Borromean windows of AAABC and its parts, in soft-core wells

Particles move in the three-dimensional continuum at zero total momentum, with H = Σkᵢpᵢ² + gΣxᵢⱼ v(rᵢⱼ), p = −i∇ and v(r) = 1.5 exp(−(r/0.7)²) − exp(−r²). Here k = ħ²/2m is 1/2 for A, 1 for B and 1 for C, and x is 0.53 for AA, 1 for AB, 0.7 for AC and 1.3 for BC. Like particles are bosons. For AAA, AAB, AAC, ABC, AAAB, AAAC, AABC and AAABC, numbered as written, bound the critical g above which H has negative spectrum. Which can be bound while none of their parts is?

Bounds are rounded outwards (lower ones down, upper ones up), which can only narrow a proved window. The table's ratios come from the printed bounds, and are also rounded outwards.

Counting nodes at zero energy shows that p² + gv first binds at g₀ ∈ [7.2314, 7.2315]. So a pair binds at g₀(kᵢ + kⱼ)/x, which is in [13.644, 13.645] for AA, [10.847, 10.848] for AB, [15.495, 15.497] for AC and [11.125, 11.126] for BC.
If the kinetic energy T is at least Σaᵢⱼpᵢⱼ², with each pᵢⱼ conjugate to rᵢⱼ, then H ≥ 0 for g ≤ g₀ min(a/x). The naive shares (kᵢ + kⱼ)/(number of bodies − 1) drop each pair's overall motion, and Hall and Post's (kᵢ + kⱼ)(mᵢ + mⱼ)/Σm do not. Better still, take a simplex with squared edges Dᵢⱼ, put (Dⱼₗ − Dᵢₗ)/2Dᵢⱼ of each spectator's pₗ into pᵢⱼ, match T whenever pᵢ = −pⱼ and the rest vanish, and tune D until a is nearly proportional to x. Shares and their equations are exact rationals, used unrounded, and decimals of a/x are rounded down. In the other direction, a trial state has negative energy above g = ⟨T⟩/⟨−Σxv⟩.

AAA. For AA, the naive a/x = 0.9433 gives 6.821, and Hall and Post's 1.257 gives 9.089.

AAB. For AA and AB, the naive a/x = (0.9433, 3/4) gives 5.423, and Hall and Post's (1.509, 9/10) gives 6.508. Edges D₁₂ = 11 and D₁₃ = 12 give p₁₂ = (p₁ − p₂)/2 and p₁₃ = (p₁ − p₃)/2 + (1/24)p₂. Matching needs
a₁₂ + (121/288) a₁₃ = 1
(1/4) a₁₂ + (745/576) a₁₃ = 3/2
so T = (764/1369) p₁₂² + (1440/1369) (p₁₃² + p₂₃²). Now a/x ≥ (1.052, 1.051), and nothing binds up to 7.600.

AAC. For AA and AC, the naive a/x = (0.9433, 15/14) gives 6.821, and Hall and Post's (1.509, 9/7) gives 9.297. Edges D₁₂ = 16 and D₁₃ = 21 give p₁₂ = (p₁ − p₂)/2 and p₁₃ = (p₁ − p₃)/2 + (5/42)p₂. Matching needs
a₁₂ + 0.2902 a₁₃ ≈ 1
(1/4) a₁₂ + 1.3832 a₁₃ ≈ 1.5
so T ≈ 0.7232 p₁₂² + 0.9537 (p₁₃² + p₂₃²). Now a/x ≥ (1.364, 1.362), and nothing binds up to 9.849.

ABC. For AB, AC and BC, the naive a/x = (3/4, 15/14, 10/13) gives 5.423, and Hall and Post's (9/8, 45/28, 10/13) gives 5.562. Edges D₁₂ = 29, D₁₃ = 34 and D₂₃ = 35 give p₁₂ = (p₁ − p₂)/2 + (1/58)p₃, p₁₃ = (p₁ − p₃)/2 + (3/34)p₂ and p₂₃ = (p₂ − p₃)/2 + (1/14)p₁. Matching needs
a₁₂ + 0.1696 a₁₃ + (9/49) a₂₃ ≈ 1.5
0.2331 a₁₂ + a₁₃ + (16/49) a₂₃ ≈ 1.5
0.2675 a₁₂ + 0.3460 a₁₃ + a₂₃ ≈ 2
so T ≈ 1.105 p₁₂² + 0.7733 p₁₃² + 1.437 p₂₃². Now a/x ≥ (1.104, 1.104, 1.105), and nothing binds up to 7.983.

AAAB. For AA and AB, the naive a/x = (0.6289, 1/2) gives 3.615, and Hall and Post's (1.078, 9/14) gives 4.648. Edges D₁₂ = 13 and D₁₄ = 14 give p₁₂ = (p₁ − p₂)/2 and p₁₄ = (p₁ − p₄)/2 + (1/28)(p₂ + p₃). Matching needs
(3/2) a₁₂ + (169/392) a₁₄ = 1
(1/2) a₁₂ + (617/392) a₁₄ = 3/2
so T = (727/1682) (p₁₂² + p₁₃² + p₂₃²) + (686/841) (p₁₄² + p₂₄² + p₃₄²). Now a/x ≥ (0.8155, 0.8156), and nothing binds up to 5.897.

AAAC. For AA and AC, the naive a/x = (0.6289, 5/7) gives 4.547, and Hall and Post's (1.078, 45/49) gives 6.641. Edges D₁₂ = 13 and D₁₄ = 17 give p₁₂ = (p₁ − p₂)/2 and p₁₄ = (p₁ − p₄)/2 + (2/17)(p₂ + p₃). Matching needs
(3/2) a₁₂ + 0.2924 a₁₄ ≈ 1
(1/2) a₁₂ + 1.7630 a₁₄ ≈ 1.5
so T ≈ 0.5301 (p₁₂² + p₁₃² + p₂₃²) + 0.7005 (p₁₄² + p₂₄² + p₃₄²). Now a/x ≥ (1.000, 1.000), and nothing binds up to 7.231.

AABC. For AA, AB, AC and BC, the naive a/x = (0.6289, 1/2, 5/7, 20/39) gives 3.615, and Hall and Post's (1.257, 3/4, 15/14, 20/39) gives 3.708. Edges D₁₂ = 62, D₁₃ = 67, D₁₄ = 80 and D₃₄ = 83 give p₁₂ = (p₁ − p₂)/2, p₁₃ = (p₁ − p₃)/2 + (5/134)p₂ + (3/134)p₄, p₁₄ = (p₁ − p₄)/2 + (9/80)p₂ + (1/10)p₃ and p₃₄ = (p₃ − p₄)/2 + (13/166)(p₁ + p₂). Matching needs
a₁₂ + 0.4282 a₁₃ + 0.3003 a₁₄ ≈ 1
(1/4) a₁₂ + 1.2887 a₁₃ + 0.1602 a₁₄ + 0.1778 a₃₄ ≈ 1.5
(1/4) a₁₂ + 0.2283 a₁₃ + 1.3752 a₁₄ + 0.3344 a₃₄ ≈ 1.5
0.5458 a₁₃ + (18/25) a₁₄ + a₃₄ ≈ 2
so T ≈ 0.4573 p₁₂² + 0.8483 (p₁₃² + p₂₃²) + 0.5976 (p₁₄² + p₂₄²) + 1.107 p₃₄². Now a/x ≥ (0.8629, 0.8482, 0.8537, 0.8513), and nothing binds up to 6.133.

AAABC. For AA, AB, AC and BC, the naive a/x = (0.4716, 3/8, 15/28, 5/13) gives 2.711, and Hall and Post's (0.9433, 9/16, 0.8035, 5/13) gives 2.781. Edges D₁₂ = 44, D₁₄ = 47, D₁₅ = 57 and D₄₅ = 59 give p₁₂ = (p₁ − p₂)/2, p₁₄ = (p₁ − p₄)/2 + (3/94)(p₂ + p₃) + (1/47)p₅, p₁₅ = (p₁ − p₅)/2 + (13/114)(p₂ + p₃) + (2/19)p₄ and p₄₅ = (p₄ − p₅)/2 + (5/59)(p₁ + p₂ + p₃). Matching needs
(3/2) a₁₂ + 0.4382 a₁₄ + 0.2979 a₁₅ ≈ 1
(1/2) a₁₂ + 1.5659 a₁₄ + 0.1560 a₁₅ + 0.1724 a₄₅ ≈ 1.5
(1/2) a₁₂ + 0.2294 a₁₄ + 1.7541 a₁₅ + 0.3419 a₄₅ ≈ 1.5
0.8152 a₁₄ + 1.0990 a₁₅ + a₄₅ ≈ 2
so T ≈ 0.3683 (p₁₂² + p₁₃² + p₂₃²) + 0.6926 (p₁₄² + p₂₄² + p₃₄²) + 0.4833 (p₁₅² + p₂₅² + p₃₅²) + 0.9042 p₄₅². Now a/x ≥ (0.6949, 0.6926, 0.6904, 0.6955), and nothing binds up to 4.992.

Sums of correlated Gaussians (their number and time in brackets) give upper bounds. The last column is the critical g relative to the g at which one of the cluster's pairs first binds, so it is at most 1.
cluster | critical g ≥ | ≤, small basis | ≤, large basis | ratio
AAA | 9.089 | 10.926 (8, 0.2 s) | 10.866 (32, 2.5 s) | [0.666, 0.797]
AAB | 7.600 | 9.192 (8, 0.1 s) | 9.076 (32, 0.8 s) | [0.700, 0.837]
AAC | 9.849 | 11.925 (8, 0.09 s) | 11.775 (32, 1.1 s) | [0.721, 0.864]
ABC | 7.983 | 9.749 (8, 0.08 s) | 9.508 (32, 0.4 s) | [0.735, 0.877]
AAAB | 5.897 | 7.565 (6, 0.3 s) | 7.476 (28, 4.3 s) | [0.543, 0.690]
AAAC | 7.231 | 9.376 (6, 0.3 s) | 9.186 (28, 4.2 s) | [0.529, 0.674]
AABC | 6.133 | 7.942 (10, 0.3 s) | 7.802 (48, 5.0 s) | [0.565, 0.720]
AAABC | 4.992 | 6.740 (6, 0.4 s) | 6.554 (28, 7.9 s) | [0.460, 0.605]
AAA is bound with no bound part for 10.866 < g ≤ 13.644. AAB is bound with no bound part for 9.076 < g ≤ 10.847. AAC is bound with no bound part for 11.775 < g ≤ 13.644. ABC is bound with no bound part for 9.508 < g ≤ 10.847. AAAB is bound with no bound part for 7.476 < g ≤ 7.600. AAAC has negative spectrum before any pair does, but AAA is only excluded up to 9.089, so which of them binds first is undecided. AABC has negative spectrum before any pair does, but AAB is only excluded up to 7.600, so which of them binds first is undecided. AAABC has negative spectrum before any pair does, but AAAB is only excluded up to 5.897, so which of them binds first is undecided.